Temple's bound by hand for the lowest S level of charges −1, −1, +3 with masses 3, 1, 12

Particles 1, 2 and 3 have charges −1, −1, +3 and masses 3, 1, 12, and move in continuous space. With ħ = 1,
H = p₁²/6 + p₂²/2 + p₃²/24 − 3/r₁ − 3/r₂ + 1/r₁₂,
where r₁ and r₂ are measured from particle 3 and p₃ = −p₁ − p₂.
The S sector has L = 0 and even parity. Its continuum starts at E∞ = −10.8, the 1s energy of the pair (1, 3), whose reduced mass is 2.4. Enclose its lowest level E₁ with a single exponential, relative to the binding energy B = E∞ − E₁.

Bounds are rounded outwards (lower ones down, upper ones up). Gaps and the final percentages come from the printed numbers.

Removing the recoil. Particle 3's kinetic energy and a share of particle 1's attraction form a hydrogenic problem, so p₃²/24 − 0.6/r₁ ≥ −12 × 0.6²/2. That leaves an atom with a fixed centre:
H ≥ H′ = p₁²/6 + p₂²/2 − 2.4/r₁ − 3/r₂ + 1/r₁₂ − 2.16

The next level. Removing the positive term 1/r₁₂ lowers the first levels to −15.3 (1s1s), −11.925 (1s2s) and −11.3 (1s3s). On 1s1s and 1s2s, r₁₂ has the matrix D ≈ [0.5511, −0.1764; −0.1764, 2.014], and by Cauchy–Schwarz 1/r₁₂ is at least the operator that is D⁻¹ on them and 0 elsewhere (Bazley's projection). Adding D⁻¹ to their energies gives [−13.433, 0.164; 0.164, −11.414], with eigenvalues −13.446 and −11.401. 1s3s and the higher states stay put, so, rounding down, E₂ ≥ −11.41. With no level in between, (H − E₁)(H + 11.41) ≥ 0, which is Temple's E₁ ≥ ⟨H⟩ − σ²/(−11.41 − ⟨H⟩) for a state with ⟨H⟩ < −11.41 and variance σ².

An uncorrelated function. Take φ = exp(−7.2r₁ − 2.2r₂), with θᵢ the angle at particle i:
Hφ/φ = −8053/600 − 37/(60r₂) + 1/r₁₂ − 1.32 cos θ₃.
Here ⟨1/r₂⟩ = 2.2, ⟨1/r₁₂⟩ ≈ 1.9872 and ⟨cos θ₃⟩ = 0, so ⟨H⟩ ≈ −13.42167 − 1.35667 + 1.98720 = −12.79114, which rounds up to −12.791. Also ⟨1/r₁₂²⟩ ≈ 7.1245, ⟨1/r₂²⟩ = 9.68, ⟨1/(r₂r₁₂)⟩ ≈ 6.5468, ⟨cos² θ₃⟩ = 1/3 and ⟨cos θ₃/r₁₂⟩ ≈ 0.30208. The covariances of 1/r₂, 1/r₁₂ and cos θ₃ are
[4.840, 2.175, 0; 2.175, 3.176, 0.3021; 0, 0.3021, 0.3333].
Weighted by the coefficients in Hφ/φ, the diagonal gives 1.8405 + 3.1760 + 0.5807 and the cross terms −3.4800, so σ² ≈ 2.117. Subtracting 2.117/1.381 gives −14.324 ≤ E₁ ≤ −12.791.

A correlated function. Take φ = exp(−7.2r₁ − 2.4r₂ + 0.25r₁₂):
Hφ/φ = −8377/600 − 0.4/r₂ + 2/(3r₁₂) + 0.6 cos θ₁ + 0.6 cos θ₂ − 1.44 cos θ₃.
Here ⟨1/r₂⟩ ≈ 2.1735, ⟨1/r₁₂⟩ ≈ 1.9242, ⟨cos θ₁⟩ ≈ 0.30197, ⟨cos θ₂⟩ ≈ 0.90591 and ⟨cos θ₃⟩ ≈ −0.031455, so ⟨H⟩ ≈ −13.9617 − 0.8694 + 1.2828 + 0.1812 + 0.5435 + 0.0453 = −12.7783, which rounds up to −12.778. The covariances of 1/r₂, 1/r₁₂, cos θ₁, cos θ₂ and cos θ₃ are
[4.8385, 2.0954, 0.29103, −0.22853, 0.0079352; 2.0954, 2.9116, −0.054925, −0.16478, 0.29103; 0.29103, −0.054925, 0.30529, −0.022885, −0.27662; −0.22853, −0.16478, −0.022885, 0.041934, −0.031741; 0.0079352, 0.29103, −0.27662, −0.031741, 0.33126].
Weighted by the coefficients in Hφ/φ, the diagonal gives 0.7742 + 1.2940 + 0.1099 + 0.0151 + 0.6869 and the cross terms −1.3566, so σ² ≈ 1.5235. Subtracting 1.5235/1.368 gives −13.892 ≤ E₁ ≤ −12.778.

For scale, a separate calculation with 91 Hylleraas terms gives −12.83077 ≤ E₁ ≤ −12.83065, whose upper end gives B ≈ 2.03. These are several choices of exp(−αr₁ − βr₂ + γr₁₂), some tuned on a coarse grid:
choice | α, β, γ | E₁ ≤ | σ² | E₁ ≥ | gap/B
hydrogenic | 7.2, 36/13, 0 | −12.552 | 4.053 | −16.11 | 1.8
tuned for ⟨H⟩ at γ = 0 | 7.1, 2, 0 | −12.803 | 2.211 | −14.391 | 0.78
tuned for Temple at γ = 0 | 7.2, 2.2, 0 | −12.791 | 2.117 | −14.324 | 0.76
tuned for ⟨H⟩ | 7.1, 2, −0.05 | −12.8037 | 2.4338 | −14.550 | 0.86
tuned for Temple | 7.2, 2.4, 0.25 | −12.778 | 1.5235 | −13.892 | 0.55
exact cusps | 7.2, 36/13, 0.75 | −12.6428 | 3.681 | −15.629 | 1.5

One more term, ψ = (1 + t f) exp(−7.2r₁ − 2.4r₂ + 0.25r₁₂), with t chosen for the lower bound:
f | t | E₁ ≤ | σ² | E₁ ≥ | gap/B
r₁₂² | −0.12 | −12.755 | 1.304 | −13.725 | 0.48
r₁r₂ cos θ₃ | 0.51 | −12.813 | 0.825 | −13.402 | 0.29
(r₁ − r₂)² | 0.051 | −12.784 | 1.464 | −13.850 | 0.53
r₂² | 0.49 | −12.693 | 1.229 | −13.651 | 0.47
The table leaves out f = r₁₂, r₁r₂, r₁, r₂ and (r₁₂ − r₂), each of which removes under 3% of the lower bound's error. For f = r₁r₂ cos θ₃, in Lehmann's form, E₁ ≥ −11.41 + ‖(H + 11.41)ψ‖²/⟨ψ|H + 11.41|ψ⟩ ≈ −11.41 − (3.3957 − 2.3537t + 2.2765t²)/(1.3683 + 0.13703t − 0.14837t²), which at t = 0.51 is at least −13.402.

Measured from −12.83065, that function's upper bound is 0.87% of B higher and its lower bound 28% lower, against 120% without repulsion. Bazley's small matrix itself gives E₁ ≥ −13.45, which is 31% lower.